Stability against breakup of charges (+2, +2, −1, −1, −1) of masses (10, 3, 2, 2, 1)

Five point charges move in continuous three-dimensional space, with H = Σ pᵢ²/2mᵢ + Σᵢ<ⱼ qᵢqⱼ/rᵢⱼ and ħ = 1. Particles 1 to 5 have charges +2, +2, −1, −1, −1 and masses 10, 3, 2, 2, 1. E is the bottom of the spectrum, at zero total momentum, with identical particles symmetric in space. Labels such as 13 name groups of particles. Is there a bound state, and by how much?

All bounds are rounded outwards (lower ones down, upper ones up), with T and the required −V rounded up. Percentages come from the printed numbers and, except the first trial function's, are rounded down.

By the HVZ theorem the continuum starts at the lowest breakup into two fragments. A trial energy proves binding only against lower bounds on those. A fragment with no attraction counts as 0, and a pair with attraction −g/r and ν = 1/mᵢ + 1/mⱼ has −g²/(2ν). Triples are bounded below by a verified local energy (Barta) or by their pairs, and quadruples by a splitting into triples. Upper bounds come from Gaussians or from their own breakups. Rounded outwards:
13, 14: g = 2, ν = 0.6, energy [−3.3334, −3.3333]
15: g = 2, ν = 1.1, energy [−1.8182, −1.8181]
23, 24: g = 2, ν = 5/6, energy −2.4
25: g = 2, ν = 4/3, energy −1.5
123, 124: [−3.3422, −3.3333], not shown to be below its pair 13
125: [−1.8218, −1.8181], not shown to be below its pair 15
134: [−4.8256, −4.8165], at least 44% below its pair 13
135, 145: [−3.9275, −3.9181], at least 17% below its pair 13
234: [−3.5027, −3.4965], at least 45% below its pair 23
235, 245: [−2.9283, −2.9225], at least 21% below its pair 23
1234: [−5.8807, −5.7333]
1235, 1245: [−4.8456, −4.8333]
1345: [−4.8796, −4.8165]
2345: [−3.5618, −3.4965]

The breakups, up to symmetry, are:
fragments | their charges | energy
135 + 24 | 0, +1 | [−6.3275, −6.3181]
134 + 25 | 0, +1 | [−6.3256, −6.3165]
235 + 14 | 0, +1 | [−6.2617, −6.2558]
1234 + 5 | +2, −1 | [−5.8807, −5.7333]
234 + 15 | 0, +1 | [−5.3209, −5.3146]
1235 + 4 | +2, −1 | [−4.8456, −4.8333]
1345 + 2 | −1, +2 | [−4.8796, −4.8165]
2345 + 1 | −1, +2 | [−3.5618, −3.4965]
123 + 45 | +3, −2 | [−3.3422, −3.3333]
125 + 34 | +3, −2 | [−1.8218, −1.8181]
345 + 12 | −3, +4 | 0
The threshold is in [−6.3275, −6.3181].

A first trial function is exp(−Σ aᵢⱼrᵢⱼ²), with a₁₃ = a₁₄ = 2.1, a₁₅ = 0.0063, a₂₃ = a₂₄ = 0.011, a₂₅ = 0.63 and the rest zero. Its kinetic energy is (3/2)Σaν ≈ (3/2)(2 × 2.1 × 0.6 + 0.0063 × 1.1 + 2 × 0.011 × 5/6 + 0.63 × 4/3) ≈ 5.08. Each ⟨1/r⟩ is √(8/(πΩ)), where Ω is the pair's resistance in a network of conductances aᵢⱼ: Ω₁₂ = 35.56, Ω₁₃ = Ω₁₄ = 0.4747, Ω₁₅ = 36.43, Ω₂₃ = Ω₂₄ = 35.66, Ω₂₅ = 1.575, Ω₃₄ = 0.9474, Ω₃₅ = Ω₄₅ = 36.54. The potential energy is 4 × 0.2676 − 4 × 2.316 − 2 × 0.2644 − 4 × 0.2672 − 2 × 1.272 + 1.639 + 2 × 0.2640 ≈ −10.17. The total, about −5.09, is 20% short of −6.3275.

Sums of such Gaussians, symmetrized and with every aᵢⱼ locally optimized as a random search adds terms, under a growing cap on their widths, give in ball arithmetic the upper bounds U. Margins are relative, and rounded down.
Gaussians | U | margin below −6.3275 | below −6.3181 (no proof) | seconds
1 | −5.52 | −12.8% | −12.7% | 0.07
4 | −6.18 | −2.34% | −2.19% | 0.3
12 | −6.29 | −0.593% | −0.445% | 1.1
35 | −6.5754 | 3.91% | 4.07% | 2.3
100 | −6.6159 | 4.55% | 4.71% | 6.3
300 | −6.6243 | 4.69% | 4.84% | 32

U first passes −6.3275 with 35 Gaussians. The system is bound, by at least 0.296. A separate splitting of H into triples gives E ≥ −8.409, so the binding energy is at most 2.10.

In the last trial state (⟨1/r⟩ is rounded so as to raise the energy, and ⟨r⟩ is uncertified):
pairs | qᵢqⱼ | ⟨1/r⟩ | ⟨r⟩ | ⟨r⟩ of the pair alone
12 | +4 | 0.96991 | 1.24 | –
13, 14 | −2 | 2.3890 | 0.725 | 0.450
15 | −2 | 1.2041 | 1.23 | 0.825
23, 24 | −2 | 1.4862 | 1.05 | 0.625
25 | −2 | 1.2741 | 1.16 | 1.00
34 | +1 | 1.3177 | 1.05 | –
35, 45 | +1 | 1.0059 | 1.33 | –
Its potential energy is thus V ≤ −13.248, and its kinetic energy is found to be T ≤ 6.6518/m₁ + 2.6156/m₂ + 3.9310/m₃ + 3.9310/m₄ + 1.1565/m₅. For other masses the same state, best dilated, gives E ≤ −V²/(4T). That proves binding if it's below each breakup whose fragments don't have opposite charges, since a 1/r tail binds any that do. For a fragment of three or more, lighter particles keep the lower bound, and ones f times as heavy at worst multiply it by f. For example:
change | T | E ≤ | those breakups ≥ | verdict
m₁ × 0.8 | 6.7909 | −6.461 | −6.328 (135 + 24) | bound
m₁ × 1.25 | 6.4916 | −6.759 | −7.532 (134 + 25) | undecided
m₂ × 0.8 | 6.8426 | −6.412 | −6.262 (13 + 245) | bound
m₂ × 1.25 | 6.4502 | −6.802 | −6.994 (13 + 245) | undecided
m₃ × 0.8 | 7.1160 | −6.166 | −6.328 (135 + 24) | undecided
m₃ × 1.25 | 6.2315 | −7.041 | −7.532 (134 + 25) | undecided
m₅ × 0.8 | 6.9137 | −6.346 | −6.328 (135 + 24) | bound
m₅ × 1.25 | 6.3933 | −6.863 | −7.310 (135 + 24) | undecided
m₃ and m₄ × 0.8 | 7.6073 | −5.767 | −6.326 (134 + 25) | undecided
m₃ and m₄ × 1.25 | 5.8384 | −7.515 | −7.661 (13 + 245) | undecided
At the original masses it's enough that −V ≥ 12.949 > √(4 × 6.6246 × 6.3275). The repulsions add up to at most 7.210 and can only raise thresholds, so they could all be 4.1% stronger.